Sturmian bounds for H₅⁴⁺ as a piece of the face-centred cubic lattice

Nuclei 1–5, each of charge 1, are fixed at (0,1,0), (1,0,0), (1,1,1), (2,2,1) and (3,3,1), in units of 1.5/√2. An electron in ℝ³, at distances r₁, …, r₅ from them, has H = −½Δ − 1/r₁ − … − 1/r₅ in atomic units. We enclose its ground energy E.

Bounds are rounded outwards (lower ones down, upper ones up), and the ratios Mv/v up for E's lower bound and down for its upper one. Gaps and percentages of −E come from the printed bounds.

The point group Cs makes the sites within {1,2} equivalent. The table gives the distances Rᵢⱼ, the potential of the other charges Zⱼ, and ⟨H⟩ (rounded up) in each nucleus's own 1s orbital. Distances, overlaps and matrices are shown rounded, but used unrounded.
site | to 1 | to 2 | to 3 | to 4 | to 5 | Σ Zⱼ/Rᵢⱼ | 1s energy
1 | 0 | 1.5 | 1.5 | 2.60 | 3.97 | 1.97 | −2.29
3 | 1.5 | 1.5 | 0 | 1.5 | 3 | 2.33 | −2.58
4 | 2.60 | 2.60 | 1.5 | 0 | 1.5 | 2.10 | −2.42
5 | 3.97 | 3.97 | 3 | 1.5 | 0 | 1.50 | −1.91
Site 3 gives E ≤ −2.58, and merging all 5 units of charge gives E ≥ −12.5.

In the inner product of −½Δ + k²/2, k/rᵢ = Σₙ Pᵢₙ/n, where Pᵢₙ projects on the n² Sturmians of shell n about site i (hydrogen orbitals, all with exponent k). So H ≥ −k²/2 exactly when K = Σ ZᵢPᵢₙ/n is at most k (Birman–Schwinger). Past shell N, replacing 1/n by 1/(N+1) raises K and gives a lower bound on E, while replacing it by 0 gives an upper bound. As Σₙ Pᵢₙ = 1, either leaves a finite matrix.

For N = 1, K ≤ 2.5 + ½Σ ZᵢPᵢ₁, and that sum's nonzero eigenvalues are those of Mᵢⱼ = S(Rᵢⱼ)Zⱼ, with the overlap S(R) = (1+kR)e^(−kR). For a positive v, the top one lies between the least and greatest (Mv)ᵢ/vᵢ (Collatz–Wielandt). At k = 3.1, S(1.5) = 0.054, S(2.60) = 0.0029, S(3) = 0.00094 and the rest are under 0.0005. Here are M, with its columns summed over equivalent sites, and a v:
M | 1,2 | 3 | 4 | 5 | v | Mv/v
1 | 1.054 | 0.054 | 0.003 | <0.001 | 1 | 1.111
3 | 0.108 | 1 | 0.054 | 0.001 | 1 | 1.164
4 | 0.006 | 0.054 | 1 | 0.054 | 1 | 1.114
5 | <0.001 | 0.001 | 0.054 | 1 | 1 | 1.056
So K ≤ 2.5 + 1.164/2 ≤ 3.1, and E ≥ −4.805.
For the upper bound, K ≥ Σ ZᵢPᵢ₁. At k = 1.65, S(1.5) = 0.292, S(2.60) = 0.073, S(3) = 0.042 and S(3.97) = 0.011. Here are M, with its columns summed over equivalent sites, and a v:
M | 1,2 | 3 | 4 | 5 | v | Mv/v
1 | 1.292 | 0.292 | 0.073 | 0.011 | 4 | 1.736
3 | 0.585 | 1 | 0.292 | 0.042 | 5 | 1.718
4 | 0.145 | 0.292 | 1 | 0.292 | 4 | 1.657
5 | 0.022 | 0.042 | 0.292 | 1 | 2 | 1.733
So K reaches 1.657 ≥ 1.65, and E ≤ −1.36125.

More shells, with k tuned, give these bounds in interval arithmetic. Only functions invariant under Cs are needed, as the ground state is positive.
N | functions | tail 5/(N+1) | lower | upper | gap/(−E) | time
1 | 4 | 5/2 | −4.70 | −1.42 | 114% | 20 ms
2 | 17 | 5/3 | −3.33 | −2.08 | 43% | 10 ms
3 | 44 | 5/4 | −3.03 | −2.50 | 18% | 20 ms
4 | 90 | 1 | −2.95 | −2.71 | 8.3% | 20 ms
6 | 259 | 5/7 | −2.900 | −2.849 | 1.8% | 60 ms
8 | 564 | 5/9 | −2.892 | −2.874 | 0.62% | 0.3 s
12 | 1742 | 5/13 | −2.8881 | −2.8830 | 0.18% | 3.4 s
From N = 8 to 12 the gap falls like N^−3.1. The upper bound passes site 3's −2.58 by N = 4. An uncertified Ritz calculation in 251 Gaussians gives −2.8861.

A cut only misprices the weight beyond it. Here, uncertified, are the N = 12 trial state's weights ⟨Pᵢₙ⟩ in percent, the Gaussians' ⟨1/rᵢ⟩ = −∂E/∂Zᵢ, and the same derivative of the N = 2 lower bound.
site | n=1 | 2 | 3 | 4 | 5 | 6 | 7 | n>7 | ⟨1/rᵢ⟩ | at N=2
1 | 20.1 | 34.1 | 30.1 | 9.7 | 2.8 | 1.2 | 0.6 | 1.4 | 0.787 | 1.12
3 | 48.1 | 36.2 | 11.3 | 2.7 | 0.6 | 0.3 | 0.2 | 0.6 | 1.10 | 1.33
4 | 16.4 | 24.3 | 31.1 | 19.0 | 5.3 | 1.5 | 0.7 | 1.7 | 0.702 | 0.855
5 | 1.0 | 4.3 | 12.8 | 22.6 | 25.5 | 17.8 | 7.2 | 8.8 | 0.357 | 0.682
So ⟨−½Δ⟩ ≈ −2.886 + 2×0.787 + 1.10 + 0.702 + 0.357 ≈ 0.85. Cutting only some sites from 8 shells to 2 drops the lower bound from −2.892 to −3.105 for {5} (7.4% of −E), −2.996 for {1,2} (3.6%), −2.954 for {4} (2.2%) and −2.903 for {3} (0.38%).

Changing the charge of {5}, at N = 8:
charge | E
0.25 | [−2.639, −2.627]
0.5 | [−2.721, −2.707]
0.75 | [−2.805, −2.789]
1 | [−2.892, −2.874]
1.25 | [−2.986, −2.966]
1.5 | [−3.097, −3.072]
E is concave in it, with slope −⟨1/r₅⟩. So the chords from 1 to 0.25 and 1.5 prove 0.31 ≤ ⟨1/r₅⟩ ≤ 0.446.